The hyperfine ground state of a colour centre with 12 nuclei

A spin 1, S₁, has H = Σ A S₁·I (model values, MHz) with 1 × ¹³C (I = 1/2, A = 50), 6 × ¹³C (I = 1/2, A = 20), 2 × ¹³C (I = 1/2, A = 15), 2 × ¹³C (I = 1/2, A = 2) and 1 × ²⁹Si (I = 1/2, A = −60). Bound the lowest energy E₀.

Bounds are rounded outwards (lower ones down, upper ones up), term by term in the sums for δ. Errors come from the printed bounds.

E₀ is at least the sum of the minima of H's parts, and for spins a ≤ b a dot product lies between −a(b+1) and ab. Nucleus by nucleus, E₀ ≥ −50×(1/2)×(1 + 1) − 6×20×(1/2)×(1 + 1) − 2×15×(1/2)×(1 + 1) − 2×2×(1/2)×(1 + 1) − 60×1×(1/2) = −234.

Call the groups' total spins S₂ to S₆. A star of bonds has no sign problem, so by Perron–Frobenius the ground state has each at its largest size, K = 1/2 for S₂, 6×1/2 = 3 for S₃, 2×1/2 = 1 for S₄, 2×1/2 = 1 for S₅ and 1/2 for S₆. Lieb–Mattis gives its total spin, S = |1/2 + 3 + 1 + 1 − 1/2 − 1| = 4. The collinear state gives E₀ ≤ −1×(50×1/2 + 20×3 + 15×1 + 2×1 + 60×1/2) = −132, and group by group E₀ ≥ −50×(1/2)×(1 + 1) − 20×1×(3 + 1) − 15×1×(1 + 1) − 2×1×(1 + 1) − 60×1×(1/2) = −194.

Slice the couplings into nested layers, each with one coupling to a sum of spins S(…):
  30 S₁·S₂ ≥ −30×(1/2)×(1 + 1) = −30
  5 S₁·S(2,3) ≥ −5×1×(7/2 + 1) = −22.5
  13 S₁·S(2,3,4) ≥ −13×1×(9/2 + 1) = −71.5
  2 S₁·S(2,3,4,5) ≥ −2×1×(11/2 + 1) = −13
  −60 S₁·S₆ ≥ −60×1×(1/2) = −30
So E₀ ≥ −167.

The negative couplings give at least −30, and the positive ones can be treated better. Split S₁ into 2 spins 1/2, and minimize each alone. For spin 1/2 and A > 0 the ground state has every group up and the central spin down, mixed with single flip-flops. Its energy is −ΣAK/2 − δ, where the secular equation reads δ = Σ A²K/(2ΣAK + 2δ − A). Here 2ΣAK = 204 and A²K = 50²×1/2 = 1250, 20²×3 = 1200, 15²×1 = 225, 2²×1 = 4. The right side falls with δ, so upper and lower bounds alternate, starting from half the largest A:
  δ ≤ 25 gives δ ≥ 1250/204 + 1200/234 + 225/239 + 4/252 ≥ 6.12 + 5.12 + 0.94 + 0.01 = 12.19
  δ ≥ 12.19 gives δ ≤ 1250/178.38 + 1200/208.38 + 225/213.38 + 4/226.38 ≤ 7.01 + 5.76 + 1.06 + 0.02 = 13.85
  δ ≤ 13.85 gives δ ≥ 1250/181.7 + 1200/211.7 + 225/216.7 + 4/229.7 ≥ 6.879 + 5.668 + 1.038 + 0.017 = 13.602
  δ ≥ 13.602 gives δ ≤ 1250/181.204 + 1200/211.204 + 225/216.204 + 4/229.204 ≤ 6.899 + 5.682 + 1.041 + 0.018 = 13.64
So E₀ ≥ −30 − 2×(204/4 + 13.64) = −159.28.

From above, couple spins of sizes a and b to c (a ⊗ b → c), step by step. In a coupled state Sᵢ acts as gᵢS(X) (projection theorem), with g = 1 at first. Joining X to Y adds the energy G times the product S(X)·S(Y), where G = Σ A gᵢgⱼ over the bonds between them:
  Align S(1,6) to 3/2: g = 1/3 for spin 1/2 and 2/3 for spin 1, inner bonds −60×0.5 = −30.
  Align S(2,3,4) to 9/2: g = 1/9 for spin 1/2, 2/9 for spin 1 and 2/3 for spin 3.
  S(1,6) with S(2,3,4), 3/2 ⊗ 9/2 → 3: product (12 − 3.75 − 24.75)/2 = −8.25, G = 50×(1/9)×(2/3) + 20×(2/3)×(2/3) + 15×(2/9)×(2/3) = 400/27, energy −1100/9; g scales by (3.75 − 8.25)/12 = −3/8 and 11/8.
  S(1,2,3,4,6) with S₅, 3 ⊗ 1 → 4: product (20 − 12 − 2)/2 = 3, G = 2×(−1/4) = −0.5, energy −1.5.
So E₀ ≤ −30 − 1100/9 − 1.5 = −2767/18, with S = 4.

Diagonalizing 41 states certifies −157.15 ≤ E₀ ≤ −157.14 MHz. Measured from the upper end, and relative to the 25.14 that it gains below the collinear state, the errors are 306% for nuclei, 147% for groups, 39% for layers, 8.5% for δ and 14% for the coupled state. At total Sᶻ = 4, ⟨Sᶻ⟩ ≈ −0.733 for S₁, 0.382 for S₂, 2.777 for S₃, 0.954 for S₄, 0.999 for S₅ and −0.378 for S₆, which add up to it apart from rounding.